Handy–Bessis bounds for a linear rotor in the potential −25 cos θ − 40 cos²θ − 4 cos⁴θ, with M = 0

A linear rigid rotor at an angle θ to a field has H = J² + V, with V = −25 cos θ − 40 cos²θ − 4 cos⁴θ, in units of its rotational constant. Its angular momentum about the field is M = 0, and J is not truncated. Bound the lowest level of this sector, E₀.

Bounds, including derived ones, are rounded outwards (lower ones down, upper ones up). Widths and widening factors come from the printed numbers, and keep two significant digits.

Let z = cos θ, with a prime for d/dz. The lowest state has no node, so μₜ = ∫zᵗψ dz are the moments of a positive measure. For a test function h, (H − E)h = R with
  R = (z² − 1)h″ + 2zh′ + (−4z⁴ − 40z² − 25z − E)h.
At E = E₀, ∫Rψ dz = 0. Taking h = zᵗ gives
  −4μₜ₊₄ − 40μₜ₊₂ − 25μₜ₊₁ + [t(t + 1) − E]μₜ − t(t − 1)μₜ₋₂ = 0
With μ₀ = 1, in terms of E, μ₁, μ₂ and μ₃,
  μ₄ = −0.25E − 6.25μ₁ − 10μ₂
  μ₅ = 0.5μ₁ − 0.25Eμ₁ − 6.25μ₂ − 10μ₃
  μ₆ = −0.5 + 2.5E + 62.5μ₁ + 101.5μ₂ − 0.25Eμ₂ − 6.25μ₃
  μ₇ = (25E + 521μ₁ + 40Eμ₁ + 2000μ₂ + 1648μ₃ − 4Eμ₃)/16

Their Hankel matrix must be positive, also when weighted by 1 − z². For instance,
  μ₂μ₄ − μ₃² = −0.25Eμ₂ − 6.25μ₁μ₂ − 10μ₂² − μ₃² ≥ 0
Where that fails, some h has R > 0, which the integral above forbids at E₀. At E = −63,
  h = z² − z + 0.3
  h′ = 2z − 1
  h″ = 2
  R = −4z⁶ + 4z⁵ − 41.2z⁴ + 15z³ + 82z² − 72.5z + 16.9
R is positive for −1 < z < 1. As h > 0 too, the local energy E + R/h exceeds E, and E₀ > −63 (Barta).
At E = −54.8,
  h = z⁶ − 3z⁵ + 4z⁴ − 2.99z³ + 1.383z² − 0.393z + 0.05675
  h′ = 6z⁵ − 15z⁴ + 16z³ − 8.97z² + 2.766z − 0.393
  h″ = 30z⁴ − 60z³ + 48z² − 17.94z + 2.766
  R = −4z¹⁰ + 12z⁹ − 56z⁸ + 106.96z⁷ + 6.268z⁶ − 233.228z⁵ + 288.403z⁴ − 158.587z³ + 43.6414z² − 5.80115z + 0.3439
R is positive for −1 < z < 1. Also h > 0, so E₀ > −54.8.
At E = −50,
  h = −z⁴ − 10z³ + 20z² − 13.4z + 3.27
  h′ = −4z³ − 30z² + 40z − 13.4
  h″ = −12z² − 60z + 40
  R = 4z⁸ + 40z⁷ − 40z⁶ + 478.6z⁵ − 633.08z⁴ − 584z³ + 1336.2z² − 718.55z + 123.5
R is positive for −1 < z < 1, with minimum 0.071 at z ≈ 0.875. Here h changes sign at z ≈ 0.713. Kept only where h < 0, so that hR < 0, the test function is a trial state of energy below E, so E₀ < −50.
At E = −54,
  h = −z⁶ + 4z⁴ − 6z³ + 3.88z² − 1.29z + 0.1987
  h′ = −6z⁵ + 16z³ − 18z² + 7.76z − 1.29
  h″ = −30z⁴ + 48z² − 36z + 7.76
  R = 4z¹⁰ + 24z⁸ + 49z⁷ − 271.52z⁶ + 145.16z⁵ + 320.0052z⁴ − 441.4z³ + 209.102z² − 41.2075z + 2.9698
R is positive for −1 < z < 1, with minimum 6.1×10⁻⁴ at z ≈ 0.936. Here h changes sign at z ≈ 0.577, so E₀ < −54.
The table has the best bounds found as more moments are used, each with an exactly checked h. Diagonalization guides the search for E. The interval's width is relative to the first excitation energy in this sector, E₁ − E₀ ≈ 26.7.

moments up to | matrix size | E₀ | width | seconds
z⁴ | 3 | [−70, 5] | 2.8 | 0.04
z⁶ | 4 | [−61, −5] | 2.1 | 0.04
z⁸ | 5 | [−56.0, −51.6] | 0.16 | 0.04
z¹⁰ | 6 | [−54.74, −54.14] | 0.022 | 0.05
z¹² | 7 | [−54.516, −54.447] | 0.0026 | 0.06
z¹⁴ | 8 | [−54.4879, −54.4812] | 2.5×10⁻⁴ | 0.07
z¹⁶ | 9 | [−54.48499, −54.48445] | 2.0×10⁻⁵ | 0.09
z²⁰ | 11 | [−54.4847294, −54.4847273] | 7.9×10⁻⁸ | 0.1

With moments up to z¹⁰: leaving out the matrix weighted by 1 − z² widens the interval to [−105, −44], by a factor of 100.

Let E* be the lowest level for M = 1. With test functions (1 − z²)^(1/2) h,
  R = (z² − 1)h″ + 4zh′ + (−4z⁴ − 40z² − 25z + 2 − E)h
  −4μₜ₊₄ − 40μₜ₊₂ − 25μₜ₊₁ + [(t + 1)(t + 2) − E]μₜ − t(t − 1)μₜ₋₂ = 0
  μ₄ = 0.5 − 0.25E − 6.25μ₁ − 10μ₂
  μ₅ = 1.5μ₁ − 0.25Eμ₁ − 6.25μ₂ − 10μ₃
  μ₆ = −5.5 + 2.5E + 62.5μ₁ + 103μ₂ − 0.25Eμ₂ − 6.25μ₃
At E = −41,
  h = z⁶ − 2z⁵ + 1.7z⁴ − 0.7z³ + 0.22z² − 0.08z + 0.0226
  h′ = 6z⁵ − 10z⁴ + 6.8z³ − 2.1z² + 0.44z − 0.08
  h″ = 30z⁴ − 40z³ + 20.4z² − 4.2z + 0.44
  R = −4z¹⁰ + 8z⁹ − 46.8z⁸ + 57.8z⁷ + 78.12z⁶ − 180.18z⁵ + 99.3096z⁴ − 5z³ − 7.644z² − 0.125z + 0.5318
R is positive for −1 < z < 1, with minimum 0.0027 at z ≈ 0.756. Also h > 0, so E* > −41.
At E = −39,
  h = −z⁶ + 2z⁴ − 2.4z³ + 1.2z² − 0.37z + 0.068
  h′ = −6z⁵ + 8z³ − 7.2z² + 2.4z − 0.37
  h″ = −30z⁴ + 24z² − 14.4z + 2.4
  R = 4z¹⁰ + 32z⁸ + 34.6z⁷ − 179.8z⁶ + 47.48z⁵ + 179.728z⁴ − 156.8z³ + 43.73z² − 3.95z + 0.388
R is positive for −1 < z < 1, with minimum 0.0045 at z ≈ 0.851. Here h changes sign at z ≈ 0.446, so E* < −39.
Moments up to z²⁰ put E* in [−40.0272584, −40.0272537], and E* − E₀ in [14.4574689, 14.4574757].